The magnetization curve of the spin-1 Heisenberg double sawtooth chain

Each cell n ∈ ℤ has spins aₙ, bₙ and cₙ of length 1 (ħ = 1), and

H = H₀ − h Sᶻ_total, with H₀ = Σₙ [aₙ·bₙ + aₙ·cₙ + bₙ·aₙ₊₁ + cₙ·aₙ₊₁ + 0.5 aₙ·aₙ₊₁].

Bound M, the ground state's Sᶻ per cell, for h ≥ 0.

Bounds on energies, M and h are rounded outwards (lower ones down, upper ones up). Widths come from the printed bounds.

Let e(h) be the ground-state energy per cell. At h = 2.5, the translates of

K = a₁·b₁ + a₁·c₁ + b₁·a₂ + c₁·a₂ + 0.5 a₁·a₂ − 1.25 aᶻ₁ − 1.25 aᶻ₂ − 2.5 bᶻ₁ − 2.5 cᶻ₁

add up to H. The lowest sectors of K begin at −7.038 for total Sᶻ = 0 (19 states), −7.0524 for 1 (16), −6.530 for 2 (10) and −5.220 for 3 (4). The lowest is a root of 32λ⁴ + 304λ³ + 222λ² − 2751λ − 2970. So e(2.5) ≥ −7.053.

Below, L ≤ e comes in the same way from clusters of up to seven spins, with optimized weights. These are separate certificates, which are not printed, and L(2.5) = −7.001 improves on the bound from K. A matrix-product state with ⟨H₀⟩ ≤ ε and magnetization m (both rounded safely) gives e ≤ U = ε − hm, rounded up. Reversing all spins shows that M ≥ 0 for h > 0. A ground state at h is a trial state at h′, so (h′ − h)M ≤ U(h) − L(h′), and the best h′ on each side gives the last column. A cluster certificate proves M = 3 for h > 6.001.

h | ε | m | U | L | proved M
0 | −4.4902 | 1 | −4.4902 | −4.531 | within ±1.01
0.5 | −4.4902 | 1 | −4.9902 | −5.013 | 0.918 to 1.006
1 | −4.4902 | 1 | −5.4902 | −5.506 | 0.959 to 1.008
1.5 | −4.4902 | 1 | −5.9902 | −6.002 | 0.977 to 1.011
2 | −4.4902 | 1 | −6.4902 | −6.4997 | 0.984 to 1.022
2.5 | −4.4902 | 1 | −6.9902 | −7.001 | 0.98 to 1.18
3 | −3.6577 | 1.2896 | −7.5265 | −7.576 | 1.05 to 1.50
3.5 | −2.9932 | 1.5 | −8.2432 | −8.273 | 1.33 to 1.66
4 | −1.8544 | 1.793 | −9.0264 | −9.073 | 1.50 to 1.99
4.5 | −1.0003 | 2 | −10.0003 | −10.021 | 1.85 to 2.11
5 | 0.4918 | 2.3034 | −11.0252 | −11.053 | 2.00 to 2.48
5.5 | 1.5001 | 2.5 | −12.2499 | −12.262 | 2.39 to 2.51
6 | 1.50001 | 2.5 | −13.49999 | −13.50001 | 2.47 to 3
6.5 | 4.5 | 3 | −15 | −15 | 3

The trial energy −4.4902 − h exceeds L(0) by at most 0.0408 and L(2.5) by at most 0.0108, so 1 − 0.0408/h ≤ M ≤ 1 + 0.0108/(2.5 − h) in between. For 0.625 ≤ h ≤ 1.875, this keeps M within 0.934 to 1.018, where 1 is 1/3 of saturation. The trial state at h = 0 has, averaged over n, ⟨aᶻₙ⟩ = −0.706, ⟨bᶻₙ⟩ = 0.853, ⟨cᶻₙ⟩ = 0.853, ⟨aₙ·bₙ⟩ = −1.219, ⟨aₙ·cₙ⟩ = −1.219, ⟨bₙ·aₙ₊₁⟩ = −1.219, ⟨cₙ·aₙ₊₁⟩ = −1.219 and ⟨aₙ·aₙ₊₁⟩ = 0.769.

The trial energy 1.50001 − 2.5h exceeds L(5) by at most 0.0531 and L(6) by at most 0.00002, so 2.5 − 0.0531/(h − 5) ≤ M ≤ 2.5 + 0.00002/(6 − h) in between. For 5.625 ≤ h ≤ 5.875, this keeps M within 2.415 to 2.501, where 5/2 is 5/6 of saturation. The trial state at h = 6 has, averaged over n, ⟨aᶻₙ⟩ = 0.600, ⟨bᶻₙ⟩ = 0.950, ⟨cᶻₙ⟩ = 0.950, ⟨aₙ·bₙ⟩ = 0.350, ⟨aₙ·cₙ⟩ = 0.350, ⟨bₙ·aₙ₊₁⟩ = 0.350, ⟨cₙ·aₙ₊₁⟩ = 0.350 and ⟨aₙ·aₙ₊₁⟩ = 0.200.

At h = 1.5, the rows 0.5 and 2.5 give (−5.013 + 5.9902)/1 ≤ M ≤ (−5.9902 + 7.001)/1. That interval depends on the cluster (a run of sites in the order a₁, b₁, c₁, a₂, …) as follows.

best of up to three clusters of each length, by the sum of both L | L(0.5) | L(2.5) | M(1.5) | width, as a part of saturation | time
a₁…a₂ | −5.616 | −7.053 | 0.37 to 1.07 | 23% | 0.06 s
a₁…b₂ | −5.363 | −7.04 | 0.62 to 1.05 | 14% | 0.2 s
a₁…c₂ | −5.015 | −7.021 | 0.975 to 1.031 | 1.9% | 0.4 s
first table (up to 7 spins) | −5.013 | −7.001 | 0.977 to 1.011 | 1.1% | 0.9 s

The rounded table can't prove an exactly flat plateau, but it limits how wide one can be. A state of magnetization M has ⟨H₀⟩ ≥ L + hM for every row of the first table. To be a ground state it must lie at or below every trial energy, which is possible only between the fields listed here for chosen values of M, and in any case not beyond the saturation bound 6.001.

M | ⟨H₀⟩ ≥ | lowest h | highest h
0 | −4.531 | 0 | (−4.4902 + 4.531)/1 ≤ 0.05
1 | −4.4997 | 0 | (−3.6577 + 4.4997)/(1.2896 − 1) ≤ 2.91
2 | −1.021 | (−1.021 + 1.8544)/(2 − 1.793) ≥ 4.02 | (0.4918 + 1.021)/(2.3034 − 2) ≤ 4.99
5/2 | 1.49999 | (1.49999 − 0.4918)/(2.5 − 2.3034) ≥ 5.12 | (4.5 − 1.49999)/(3 − 2.5) ≤ 6.01